Building the Kantorovich potential of six electrons on 11 sites of a square lattice

A finite lattice model has six electrons, at most one per site. The sites are A (0,0), B (1,0), C (2,0), D (3,0), E (0,1), F (1,1), G (2,1), H (3,1), J (1,2), K (2,2), L (3,2):

  A B C D
  E F G H
    J K L

The screened pair energy 200 exp(−r/2)/r is rounded to w = 121, 70, 37, 29, 17, 15, 13, 9 at squared distances r² = 1, 2, 4, 5, 8, 9, 10, 13. The mean occupations are ρ = A 0.4, B 0.3, C 0.9, D 0.3, E 0.5, F 0.4, G 0.6, H 0.7, J 0.9, K 0.4, L 0.6. A plan is a mixture of configurations (lists of occupied sites) with these means, and V is the least mean repulsion of any plan. No quantum state with these occupations has less.

The pair energies are
    B   C   D   E   F   G   H   J   K   L
A 121  37  15 121  70  29  13  29  17   9
B     121  37  70 121  70  29  37  29  17
C         121  29  70 121  70  29  37  29
D              13  29  70 121  17  29  37
E                 121  37  15  70  29  13
F                     121  37 121  70  29
G                         121  70 121  70
H                              29  70 121
J                                 121  37
K                                     121

Given any potential u on the sites, call a configuration's repulsion minus its sum of u its net energy. If c is the lowest of the 462 net energies, averaging gives V ≥ c + Σ u_i ρ_i. Start from the Fermi–Amaldi potential, 5/6 of Σ_{j≠i} w_ij ρ_j, rounded: u = A 190, B 308, C 258, D 267, E 219, F 374, G 390, H 279, J 225, K 336, L 227. The lowest is BDEGKL, with c = 763 − 308 − 267 − 219 − 390 − 336 − 227 = −984, so V ≥ −984 + 1642.2 = 658.2.

If every lowest configuration has at most k electrons in a set S, but ρ(S) > k, raising u on S by δ gains δ(ρ(S) − k), until a fuller configuration ties. Each step scans many sets for an S with a large gain. It lists the configurations that are lowest, then one that ties with them soonest and its present net energy. A site written twice counts double, and is raised by 2δ.
1. S = CGHJKL has ρ = 4.1 but gets 3 from BDEGKL. ACGHJK has 5 there, at 914 − 190 − 258 − 390 − 279 − 225 − 336 = −764, so δ = 220/2 = 110. Now u = (190, 308, 368, 267, 219, 374, 500, 389, 335, 446, 337), c = −1314, V ≥ 779.2.
2. S = CEFJ has ρ = 2.7 but gets at most 2 from ACGHJK, BDEGKL. CEGHJK has 3 there, at 969 − 368 − 219 − 500 − 389 − 335 − 446 = −1288, so δ = 26. Now u = (190, 308, 394, 267, 245, 400, 500, 389, 361, 446, 337), c = −1366, V ≥ 797.4.
3. S = BCDFGH has ρ = 3.2 but gets 3 from ACGHJK, CEGHJK. BCGHJK has 4 there, at 1075 − 308 − 394 − 500 − 389 − 361 − 446 = −1323, so δ = 43. Now u = (190, 351, 437, 310, 245, 443, 543, 432, 361, 446, 337), c = −1495, V ≥ 806.
4. S = ABDEF has ρ = 1.9 but gets 1 from ACGHJK, BCGHJK, CEGHJK. ACFHJK has 2 there, at 820 − 190 − 437 − 443 − 432 − 361 − 446 = −1489, so δ = 6. Now u = (196, 357, 437, 316, 251, 449, 543, 432, 361, 446, 337), c = −1501, V ≥ 811.4.
5. S = CD has ρ = 1.2 but gets 1 from ACFHJK, ACGHJK, BCGHJK, CEGHJK. CDEGJL has 2 there, at 763 − 437 − 316 − 251 − 543 − 361 − 337 = −1482, so δ = 19. Now u = (196, 357, 456, 335, 251, 449, 543, 432, 361, 446, 337), c = −1520, V ≥ 815.2.
6. S = ABCL has ρ = 2.2 but gets at most 2 from ACFHJK, ACGHJK, BCGHJK, CDEGJL, CEGHJK. ACFHKL has 3 there, at 800 − 196 − 456 − 449 − 432 − 446 − 337 = −1516, so δ = 4. Now u = (200, 361, 460, 335, 251, 449, 543, 432, 361, 446, 341), c = −1528, V ≥ 816.
7. S = ABEHJL has ρ = 3.4 but gets 3 from ACFHJK, ACFHKL, ACGHJK, BCGHJK, CDEGJL. BCGHJL has 4 there, at 971 − 361 − 460 − 543 − 432 − 361 − 341 = −1527, so δ = 1. Now u = (201, 362, 460, 335, 252, 449, 543, 433, 362, 446, 342), c = −1531, V ≥ 816.4.
8. S = ABCEFG has ρ = 3.1 but gets 3 from ACFHJK, ACFHKL, ACGHJK, BCGHJK, BCGHJL, BDEGJL, CDEGJL, CEGHJL. ACFGHK has 4 there, at 1004 − 201 − 460 − 449 − 543 − 433 − 446 = −1528, so δ = 3. Now u = (204, 365, 463, 335, 255, 452, 546, 433, 362, 446, 342), c = −1540, V ≥ 816.7.
9. S = ABCE has ρ = 2.1 but gets 2 from ACFGHK, ACFHJK, ACFHKL, ACGHJK, BCGHJK, BCGHJL, BDEGJL, CDEGJL, CEGHJL. BCEGHK has 3 there, at 969 − 365 − 463 − 255 − 546 − 433 − 446 = −1539, so δ = 1. Now u = (205, 366, 464, 335, 256, 452, 546, 433, 362, 446, 342), c = −1542, V ≥ 816.8.
10. S = AABBCCDEEFFGHJL has ρ = 8.1 but gets at most 8 from ACFGHK, ACFHJK, ACFHKL, ACGHJK, BCEGHK, BCEHJK, BCGHJK, BCGHJL, BDEGJL, CDEGJL, CEGHJL. ACFHJL has 9 there, at 730 − 205 − 464 − 452 − 433 − 362 − 342 = −1528, so δ = 14. Now u = (233, 394, 492, 349, 284, 480, 560, 447, 376, 446, 356), c = −1654, V ≥ 818.2.

The lowest configurations can now be mixed into ρ, and such a plan attains the bound:
probability | configuration | repulsion | sum of u
0.3 | ACFHJK | 820 | 2474
0.2 | CDEGJL | 763 | 2417
0.1 | ACFHJL | 730 | 2384
0.1 | BCEGHK | 969 | 2623
0.1 | BCGHJL | 971 | 2625
0.1 | BDEGJL | 665 | 2319
0.1 | CEGHJL | 861 | 2515
Hence V = 0.3·820 + 0.2·763 + 0.1·730 + 0.1·969 + 0.1·971 + 0.1·665 + 0.1·861 = 818.2, which is 167 below the mean field, Σ_{i<j} w_ij ρ_i ρ_j = 985.2. Relative to that 167, the gap was 96% initially, 12% after step 2, 1.8% after step 5, 0.90% after step 8 and 0.84% after step 9.

An error in the potential leaves the bound valid, at this price:
change | a lowest configuration | change in c | change in Σ u_i ρ_i | loss
u_C + 5 | ACFGHK | −5 | 4.5 | 0.5
u_C − 5 | BDEGJL | 0 | −4.5 | 4.5
u_H + 5 | ACFGHK | −5 | 3.5 | 1.5
u_H − 5 | BDEGJL | 0 | −3.5 | 3.5
u_L + 5 | ACFHJL | −5 | 3 | 2
u_L − 5 | ACFGHK | 0 | −3 | 3
u_A + 5 | ACFGHK | −5 | 2 | 3
u_A − 5 | BCEGHK | 0 | −2 | 2